Two electrons in a prolate quantum dot

Two electrons in a trap with frequencies 1.5, 1.5 and 1 have the relative Hamiltonian H = p² + ¼[2.25(x² + y²) + z²] + λ/r on ℝ³, in oscillator units, with λ = 14. E₁ ≤ E₂ ≤ … are its triplet levels that are even in z, with angular momentum 1 about that axis.

Bounds, including ρ, are rounded outwards (lower ones down, upper ones up). Gaps come from the printed numbers.

At λ = 0, the levels (i + ½) + 1.5(j + 1), with i even and j = 1, 3, …, begin with 3.5 at (0, 1), 5.5 at (2, 1), 6.5 at (0, 3), 7.5 at (4, 1), 8.5 at (2, 3), 9.5 at (0, 5), 9.5 at (6, 1), 10.5 at (4, 3) and 11.5 at (2, 5). The tangent 14/r ≥ 21/3.07 − 7r²/3.07³ takes 0.9677 off each squared trap frequency, leaving modes 0.1797 and 1.1324. So E₁ ≥ 9.195 from 6.8404 + 0.5 × 0.1797 + 2 × 1.1324 and E₂ ≥ 9.554 from 6.8404 + 2.5 × 0.1797 + 2 × 1.1324.

Trial functions are rᵏ Y(l, m = 1) exp(−0.3r²), with θ the angle from the z axis and |l| ≤ k ≤ D. H sends rᵏ to [l(l + 1) − k(k + 1)]rᵏ⁻² + λrᵏ⁻¹ + (1.2k + 1.8)rᵏ + (0.2025 − 0.3125 cos²θ)rᵏ⁺², and between l = 1, 3 and 5, cos²θ has diagonal 1/5, 7/15, 19/39 and couplings √(8/175) and √(40/693).

Levels rise with λ, and if Eₙ₊₁ ≥ ρ, a state with mean η < ρ and variance σ² proves Eₙ ≥ η − σ²/(ρ − η). So start from E₉ ≥ 11.5, and raise λ while the Ritz value of E₈ (D = 28) stays under that.
λ | Ritz values just below η | η − σ²/(ρ − η) | from here on
2.75 | 8.49, 9.52, 10.38, 10.78 | 11.3891 − (4.0×10⁻¹⁴)/(11.5 − 11.3891) | E₈ ≥ 11.389
4 | 8.49, 8.93, 9.96, 10.77 | 11.3284 − (4.4×10⁻¹⁵)/(11.389 − 11.3284) | E₇ ≥ 11.328
5.5 | 7.71, 9.15, 9.46, 10.49 | 11.2384 − (6.4×10⁻¹⁴)/(11.328 − 11.2384) | E₆ ≥ 11.238
7.5 | 7.37, 8.47, 9.92, 10.20 | 11.1837 − (2.6×10⁻¹⁶)/(11.238 − 11.1837) | E₅ ≥ 11.183
10 | 8.41, 9.39, 10.76 | 11.1422 − (1.1×10⁻¹⁵)/(11.183 − 11.1422) | E₄ ≥ 11.142
11 | 8.79, 9.75 | 11.0814 − (1.8×10⁻¹⁵)/(11.142 − 11.0814) | E₃ ≥ 11.081

At λ = 14, take ρ = 11.081. On the lowest two Ritz vectors, each negative eigenvalue μ of H − ρ against (H − ρ)² gives one of Lehmann's lower bounds ρ + 1/μ, from E₂ down. E₁'s gap is relative to its Coulomb shift 6.38.
D | functions | E₂ | E₁ | σ² for E₁ | gap | time
4 | 6 | [9.91, 11.21] | ≤ 9.992 | 0.26 | – | 7 ms
6 | 12 | [10.08, 10.89] | [9.65, 9.90] | 0.055 | 3.9% | 8 ms
8 | 20 | [10.68, 10.83] | [9.8714, 9.8772] | 0.0058 | 0.091% | 10 ms
12 | 42 | [10.81907, 10.81985] | [9.876141, 9.876156] | 1.7×10⁻⁵ | 0.00024% | 20 ms
16 | 72 | [10.8198232, 10.8198246] | [9.876153800, 9.876153818] | 2.0×10⁻⁸ | 2.8×10⁻⁷% | 40 ms
Neither 5.5 nor 9.554 could have served as Temple's ρ for E₁. E₁'s trial state has weights 0.5737, 0.3739, 0.0491, 0.0032, 0.0001 in l = 1, 3, 5, 7, 9, and under 0.0001 in each other l.